Sharing out the kinetic energy in H₈⁷⁺ as a piece of the square lattice

Nuclei 1–8, each of charge 1, are fixed in the xy plane at (0,0), (0,1), (1,0), (1,1), (2,0), (2,1), (3,0) and (3,1), in units of 1.2. An electron in ℝ³, at distances r₁, …, r₈ from them, has H = −½Δ − 1/r₁ − … − 1/r₈ in atomic units. How well do fragments of fewer than 8 nuclei bound its ground energy E from below?

Bounds are rounded outwards (lower ones down, upper ones up). Gaps, and the percentages of them closed, come from the printed bounds.

The point group D₂h makes the sites within {1,2,7,8} and {3–6} equivalent. The distances are
site | to 1 | to 2 | to 3 | to 4 | to 5 | to 6 | to 7 | to 8
1 | 0 | 1.2 | 1.2 | 1.70 | 2.4 | 2.68 | 3.6 | 3.79
3 | 1.2 | 1.70 | 0 | 1.2 | 1.2 | 1.70 | 2.4 | 2.68

If H is an average of Hamiltonians with charges on fewer sites, E is at least the average of their ground energies, since H's ground state is a trial state for each of these fragments. If each fragment's weight is shared among its images under D₂h, it's enough to match the total charges 4 on {1,2,7,8} and 4 on {3–6}. Single atoms do best with charge 8 each and the weights 1/2 and 1/2, which gives E ≥ −32. For more sites, a search with linear programs picks weights, and charges in steps of 0.5. Beyond pairs it skips some sets of sites, favouring the most spread out. Pairs are certified in spheroidal coordinates, larger fragments by Birman–Schwinger.

With nearest-neighbour pairs:
−½Δ − 4/r₁ − 4/r₃ (sites 1.2 apart) ≥ −11.79, weight 1
Its images average to H, so E ≥ −11.79.

With all pairs:
−½Δ − 4/r₁ − 4/r₆ (sites 2.68 apart) ≥ −9.50, weight 1
Its images average to H, so E ≥ −9.50.

With triples:
−½Δ − 2.5/r₁ − 2.5/r₄ − 2.5/r₅ (sites 1.70, 2.4, 1.70 apart) ≥ −6.30, weight 2/15
−½Δ − 3/r₁ − 3/r₄ − 3/r₅ ≥ −8.21, weight 1/3
−½Δ − 2.5/r₁ − 2.5/r₄ − 2.5/r₇ (sites 1.70, 3.6, 2.68 apart) ≥ −5.73, weight 8/15
The charges add up: (2/15)(2.5) + (1/3)(3) + (8/15)(5) = 4 on {1,2,7,8}; (2/15)(5) + (1/3)(6) + (8/15)(2.5) = 4 on {3–6}. So E ≥ −(2/15)(6.30) − (1/3)(8.21) − (8/15)(5.73) ≥ −6.64.

With quadruples:
−½Δ − 2/r₁ − 2/r₄ − 2/r₅ − 2/r₈ (sites 1.70, 2.4, 3.79, 1.70, 2.4, 1.70 apart) ≥ −5.56, weight 1
Its images average to H, so E ≥ −5.56.

All 8 nuclei together, with 14 Sturmian shells each, give −5.2358 ≤ E ≤ −5.2319 in 1.6 s. Gaps are measured from −5.2319.
fragments | site sets tried | lower | gap/(−E) | previous gap closed | added time
atoms | 2 | −32 | 512% | – | –
nearest-neighbour pairs | 3 | −11.79 | 125% | 76% | 50 ms
all pairs | 9 | −9.50 | 82% | 35% | 0.3 s
triples | 7 | −6.64 | 27% | 67% | 27 s
quadruples | 6 | −5.56 | 6.3% | 77% | 20 s

By weight, the chosen pairs are 2.68 apart, against 2.05 over all 28 pairs. Searching again without one pair and its equivalents takes −9.50 to −9.68 for {1,6}. The pair bound lets each fragment choose its own state, with these uncertified moments:
state | ⟨−½Δ⟩ | ⟨1/r⟩ at 1,2,7,8 | ⟨1/r⟩ at 3–6
{1,6}, charges 4, 4 | 7.97 | 2.18 | 2.18
all 8 | 1.1 | 0.571 | 1.01
On average they pay 7.97 of kinetic energy for 17.5 of attraction, where the real state pays 1.1 for 6.3.

The nuclei repel by at least 16.10, so the −11.79 from nearest-neighbour pairs, unlike the atoms' bound, puts this geometry above −0.5, the energy of hydrogen and 7 distant bare nuclei.